Rotating before bounding: a multi-spin Ising model in a transverse field on a star with three arms

Each site has a spin ½ with Pauli matrices X, Y, Z, and a string is a product of these. Enclose the lowest eigenvalue E₀ of
  (a) H = 4Z₁Z₃Z₄ + 4Z₁Z₂Z₃ + 4Z₁Z₂Z₄ − 5X₁ − 3X₂ − 3X₃ − 3X₄
  (b) H = Z₁Z₃Z₄ + Z₁Z₂Z₃ + Z₁Z₂Z₄ − 5X₁ − X₂ − X₃ − X₄

Bounds, including intermediate ones, are rounded outwards (lower ones down, upper ones up). Percentages come from the rounded numbers as printed.

(a) A sum Σ aP of mutually anticommuting strings squares to Σ a², so it is at least −√(Σ a²). Splitting the terms into such groups,
  −5X₁ + 4Z₁Z₂Z₃ ≥ −√(25 + 16) = −√41
  −3X₃ + 4Z₁Z₃Z₄ ≥ −√(9 + 16) = −5
  −3X₄ + 4Z₁Z₂Z₄ ≥ −√(9 + 16) = −5
  −3X₂ ≥ −3
and E₀ ≥ −13 − √41 ≥ −19.4032.

A unitary U = exp(iθG/2) keeps the spectrum but changes this bound, so G and θ can be chosen to improve it. A string P that anticommutes with G becomes U†PU = cP + i·sPG, where c = cos θ and s = sin θ. G = Z₁Y₂Z₃ with c = 0.6, s = −0.8 sends
  4Z₁Z₂Z₃ → 2.4Z₁Z₂Z₃ − 3.2X₂, 4Z₁Z₂Z₄ → 2.4Z₁Z₂Z₄ − 3.2X₂Z₃Z₄, −5X₁ → −3X₁ + 4Y₁Y₂Z₃, −3X₂ → −1.8X₂ − 2.4Z₁Z₂Z₃, −3X₃ → −1.8X₃ + 2.4Z₁Y₂Y₃
and gives H′ = 4Z₁Z₃Z₄ − 5X₂ + 2.4Z₁Z₂Z₄ − 3.2X₂Z₃Z₄ − 3X₁ + 4Y₁Y₂Z₃ − 1.8X₃ + 2.4Z₁Y₂Y₃ − 3X₄.
G = Y₁Z₃Z₄ with c = 0.6, s = −0.8 sends
  4Z₁Z₃Z₄ → 2.4Z₁Z₃Z₄ − 3.2X₁, 2.4Z₁Z₂Z₄ → 1.44Z₁Z₂Z₄ − 1.92X₁Z₂Z₃, −3X₁ → −1.8X₁ − 2.4Z₁Z₃Z₄, −1.8X₃ → −1.08X₃ + 1.44Y₁Y₃Z₄, −3X₄ → −1.8X₄ + 2.4Y₁Z₃Y₄
and gives H″ = −5X₁ − 5X₂ + 1.44Z₁Z₂Z₄ − 1.92X₁Z₂Z₃ − 3.2X₂Z₃Z₄ + 4Y₁Y₂Z₃ − 1.08X₃ + 1.44Y₁Y₃Z₄ + 2.4Z₁Y₂Y₃ − 1.8X₄ + 2.4Y₁Z₃Y₄.
G = X₂Y₃Z₄ with c = 0.96, s = −0.28 sends
  1.44Z₁Z₂Z₄ → 1.3824Z₁Z₂Z₄ + 0.4032Z₁Y₂Y₃, −3.2X₂Z₃Z₄ → −3.072X₂Z₃Z₄ + 0.896X₃, −1.08X₃ → −1.0368X₃ − 0.3024X₂Z₃Z₄, 2.4Z₁Y₂Y₃ → 2.304Z₁Y₂Y₃ − 0.672Z₁Z₂Z₄, −1.8X₄ → −1.728X₄ + 0.504X₂Y₃Y₄
and gives H‴ = −5X₁ − 5X₂ + 0.7104Z₁Z₂Z₄ + 2.7072Z₁Y₂Y₃ − 1.92X₁Z₂Z₃ − 3.3744X₂Z₃Z₄ − 0.1408X₃ + 4Y₁Y₂Z₃ + 1.44Y₁Y₃Z₄ − 1.728X₄ + 0.504X₂Y₃Y₄ + 2.4Y₁Z₃Y₄.

Grouping again,
  −5X₁ + 4Y₁Y₂Z₃ + 1.44Y₁Y₃Z₄ ≥ −6.564
  −5X₂ − 1.92X₁Z₂Z₃ + 2.7072Z₁Y₂Y₃ + 0.7104Z₁Z₂Z₄ ≥ −6.044
  −0.1408X₃ + 0.504X₂Y₃Y₄ ≥ −0.524
  −1.728X₄ − 3.3744X₂Z₃Z₄ + 2.4Y₁Z₃Y₄ ≥ −4.487
so E₀ ≥ −17.619.

For an upper bound, use the original H and start from the state with X₁ = X₂ = X₃ = X₄ = 1. Apply U in turn for
  G = Y₁Z₃Z₄, c₁ = 12/13, s₁ = −5/13
  G = Z₁Y₂Z₄, c₂ = 12/13, s₂ = −5/13
  G = Z₁Y₂Z₃, c₃ = 24/25, s₃ = −7/25
Only products of the fixed strings have nonzero means in the starting state, so ⟨Z₁Z₃Z₄⟩ = s₁ = −5/13, ⟨Z₁Z₂Z₃⟩ = c₂s₃ = −84/325, ⟨Z₁Z₂Z₄⟩ = s₂c₃ = −24/65, ⟨X₁⟩ = c₁c₂c₃ = 3456/4225, ⟨X₂⟩ = c₂c₃ = 288/325, ⟨X₃⟩ = c₁c₃ = 288/325, ⟨X₄⟩ = c₁c₂ = 144/169. This gives ⟨H⟩ = 4·(−5/13) + 4·(−84/325) + 4·(−24/65) − 5·(3456/4225) − 3·(288/325) − 3·(288/325) − 3·(144/169) = −5204/325 ≤ −16.0123.

Hence −17.619 ≤ E₀ ≤ −16.0123, a gap of 10% of the trial energy's depth below the spectrum's mean (at 0). Numerically (uncertified) E₀ ≈ −16.5767, so the lower bound has 65% of the slack.

(b) Grouping the terms,
  −5X₁ + Z₁Z₂Z₃ ≥ −√(25 + 1) = −√26
  −X₃ + Z₁Z₃Z₄ ≥ −√(1 + 1) = −√2
  −X₄ + Z₁Z₂Z₄ ≥ −√(1 + 1) = −√2
  −X₂ ≥ −1
and E₀ ≥ −1 − 2√2 − √26 ≥ −8.9275.

G = Y₁Z₃Z₄ with c = 0.96, s = −0.28 sends
  Z₁Z₃Z₄ → 0.96Z₁Z₃Z₄ − 0.28X₁, Z₁Z₂Z₃ → 0.96Z₁Z₂Z₃ − 0.28X₁Z₂Z₄, Z₁Z₂Z₄ → 0.96Z₁Z₂Z₄ − 0.28X₁Z₂Z₃, −5X₁ → −4.8X₁ − 1.4Z₁Z₃Z₄, −X₃ → −0.96X₃ + 0.28Y₁Y₃Z₄, −X₄ → −0.96X₄ + 0.28Y₁Z₃Y₄
and gives H′ = −0.44Z₁Z₃Z₄ − 5.08X₁ + 0.96Z₁Z₂Z₃ − 0.28X₁Z₂Z₄ + 0.96Z₁Z₂Z₄ − 0.28X₁Z₂Z₃ − X₂ − 0.96X₃ + 0.28Y₁Y₃Z₄ − 0.96X₄ + 0.28Y₁Z₃Y₄.

Grouping again,
  −5.08X₁ + 0.96Z₁Z₂Z₃ + 0.28Y₁Z₃Y₄ ≥ −5.178
  −X₂ ≥ −1
  −0.96X₃ − 0.28X₁Z₂Z₃ − 0.44Z₁Z₃Z₄ ≥ −1.093
  −0.96X₄ − 0.28X₁Z₂Z₄ + 0.96Z₁Z₂Z₄ + 0.28Y₁Y₃Z₄ ≥ −1.415
so E₀ ≥ −8.686.

For an upper bound, use the rotated H and take the state with X₁ = X₂ = X₃ = X₄ = 1. Only products of the fixed strings have nonzero means, so ⟨Z₁Z₃Z₄⟩ = ⟨Z₁Z₂Z₃⟩ = ⟨X₁Z₂Z₄⟩ = ⟨Z₁Z₂Z₄⟩ = ⟨X₁Z₂Z₃⟩ = ⟨Y₁Y₃Z₄⟩ = ⟨Y₁Z₃Y₄⟩ = 0. This gives ⟨H′⟩ = −5.08 − 1 − 0.96 − 0.96 = −8.

Hence −8.686 ≤ E₀ ≤ −8, a gap of 8.6% of the trial energy's depth below the spectrum's mean (at 0). Numerically E₀ ≈ −8.2271, so the lower bound has 67% of the slack.